Weighted Anderson clusters for the spin-½ Heisenberg chain of linked pentagons

Each cell n ∈ ℤ has spins aₙ, bₙ, cₙ, dₙ and fₙ of length ½ (ħ = 1), and

H = Σₙ [aₙ·bₙ + bₙ·dₙ + dₙ·fₙ + aₙ·cₙ + cₙ·fₙ + 0.5 fₙ·aₙ₊₁].

Bound the ground-state energy per cell, e, by sharing each coupling among its copies in a finite cluster, equally and then optimally.

Gaps come from the printed, rounded bounds.

If the translates of K add up to H, then e is at least K's lowest level. All bounds are verified and rounded outwards. On the consecutive sites a₁, b₁, c₁, d₁, f₁, a₂ (written a₁…a₂), equal shares give

K = a₁·b₁ + b₁·d₁ + d₁·f₁ + a₁·c₁ + c₁·f₁ + (1/2) f₁·a₂.

The sectors of K begin at −2.1681 for total spin 0 (5 multiplets), −1.954 for 1 (9), −0.565 for 2 (5) and 1.375 for 3 (1). The lowest is a root of 512λ³ + 1472λ² + 728λ − 123. So e ≥ −2.169.

On c₁…a₃, equal shares give

K = a₂·b₂ + b₂·d₂ + (1/2) (d₁·f₁ + d₂·f₂ + c₁·f₁ + c₂·f₂) + a₂·c₂ + (1/4) (f₁·a₂ + f₂·a₃).

The sectors of K begin at −2.3572 for total spin ½ (42 multiplets), −2.126 for 3/2 (48), −1.378 for 5/2 (27), −0.435 for 7/2 (8) and 1.375 for 9/2 (1). So e ≥ −2.358.

The lowest multiplet has ⟨d₁·f₁⟩ = −0.50 and ⟨d₂·f₂⟩ = −0.10; ⟨c₁·f₁⟩ = −0.50 and ⟨c₂·f₂⟩ = −0.10; ⟨f₁·a₂⟩ = −0.07 and ⟨f₂·a₃⟩ = −0.72. To first order, moving part of a positive coupling to a copy with a higher mean raises the level. Optimizing and rounding gives

K = a₂·b₂ + b₂·d₂ + 0.06 d₁·f₁ + 0.94 d₂·f₂ + a₂·c₂ + 0.12 c₁·f₁ + 0.88 c₂·f₂ + 0.38 f₁·a₂ + 0.12 f₂·a₃.

The sectors of K begin at −2.0631 for total spin ½, −2.027 for 3/2, −1.828 for 5/2, −0.511 for 7/2 and 1.375 for 9/2. So e ≥ −2.064.

Matrix-product states of bond dimension χ give e ≤ −1.838 (χ = 2), −1.980 (χ = 4), −2.007 (χ = 8) and −2.011 (χ = 16 to 48). For 14 of the 36 clusters tried, picked by their results, the table has the lower bound with equal shares, that level's total spin, and the bound with optimized shares. A gap is the distance to −2.011 as a fraction of |e| ≈ 2.011.

cluster | spins | states | equal shares | total spin | gap | optimized | gap | time
a₁…a₂ | 6 | 64 | −2.169 | 0 | 7.9% | −2.169 | 7.9% | 0.02 s
f₁…a₃ | 7 | 128 | −2.067 | ½ | 2.8% | −2.067 | 2.8% | 0.02 s
a₁…c₂ | 8 | 256 | −2.216 | 1 | 10% | −2.067 | 2.8% | 0.05 s
b₁…d₂ | 8 | 256 | −2.596 | 0 | 29% | −2.596 | 29% | 0.02 s
c₁…f₂ | 8 | 256 | −2.216 | 1 | 10% | −2.067 | 2.8% | 0.06 s
d₁…a₃ | 8 | 256 | −2.376 | 0 | 18% | −2.067 | 2.8% | 0.06 s
f₁…b₃ | 8 | 256 | −2.376 | 0 | 18% | −2.067 | 2.8% | 0.05 s
c₁…a₃ | 9 | 512 | −2.358 | ½ | 17% | −2.064 | 2.6% | 0.08 s
a₁…f₂ | 10 | 1024 | −2.130 | 0 | 5.9% | −2.051 | 2.0% | 0.1 s
a₁…a₃ | 11 | 2048 | −2.060 | ½ | 2.4% | −2.037 | 1.3% | 0.2 s
f₁…a₄ | 12 | 4096 | −2.075 | 0 | 3.2% | −2.037 | 1.3% | 0.3 s
d₁…a₄ | 13 | 8192 | −2.227 | ½ | 11% | −2.036 | 1.2% | 0.6 s
c₁…a₄ | 14 | 16384 | −2.193 | 1 | 9.1% | −2.032 | 1.0% | 1 s
f₁…c₄ | 14 | 16384 | −2.193 | 1 | 9.1% | −2.032 | 1.0% | 1 s

So −2.032 ≤ e ≤ −2.011. The lower bound comes from the row f₁…c₄, whose shares are listed below. The cluster b₁…d₂, which cuts a₁·b₁, a₁·c₁ on the left and d₂·f₂, c₂·f₂ on the right, leaves an optimized gap of 0.585, which is 10 times the 0.056 of d₁…a₃, which cuts b₁·d₁, c₁·f₁ on the left and a₃·b₃, a₃·c₃ on the right. On a₁…a₃ optimizing gains 0.023. With the rest kept equal, reweighting aₙ·bₙ, bₙ·dₙ, dₙ·fₙ, aₙ·cₙ and cₙ·fₙ alone recovers 35% of the unrounded gain; fₙ·aₙ₊₁ alone, 19% (separate gains need not add up).

On f₁…c₄, the rounded shares below, listed from left to right, prove e ≥ −2.032. At the optimum, some state of the lowest level gives all copies of a term one mean. The means are uncertified.

term | copies' means at equal shares | new shares | common mean at the optimum | trial state
aₙ·bₙ | −0.12, −0.12, −0.49 | 0.44, 0.55, 0.01 | −0.159 | −0.153
bₙ·dₙ | −0.68, −0.69 | 0.5, 0.5 | −0.662 | −0.667
dₙ·fₙ | −0.19, −0.16 | 0.51, 0.49 | −0.152 | −0.153
aₙ·cₙ | −0.19, −0.22, −0.49 | 0.4, 0.57, 0.03 | −0.431 | −0.434
cₙ·fₙ | −0.62, −0.64 | 0.52, 0.48 | −0.441 | −0.434
fₙ·aₙ₊₁ | −0.66, −0.20, −0.11 | 0.05, 0.34, 0.11 | −0.373 | −0.344

Periodic rings have the uncertified energies per cell −2.0470 for 2 cells (below [−2.032, −2.011]) and −1.9960 for 3 (above).

With coupling J on fₙ·aₙ₊₁, the cluster c₁…a₃ has these rounded best shares. The upper bounds use χ ≤ 16.

J | equal-share bound | shares of dₙ·fₙ | cₙ·fₙ | fₙ·aₙ₊₁ | e ≥ | e ≤
0.25 | −2.262 | 0, 1 | 0.1, 0.9 | 0.2, 0.05 | −1.976 | −1.932
0.75 | −2.458 | 0.1, 0.9 | 0.2, 0.8 | 0.6, 0.15 | −2.173 | −2.103
1 | −2.564 | 0, 1 | 0.25, 0.75 | 0.75, 0.25 | −2.311 | −2.207
1.5 | −2.792 | 0.25, 0.75 | 0.25, 0.75 | 1.25, 0.25 | −2.564 | −2.446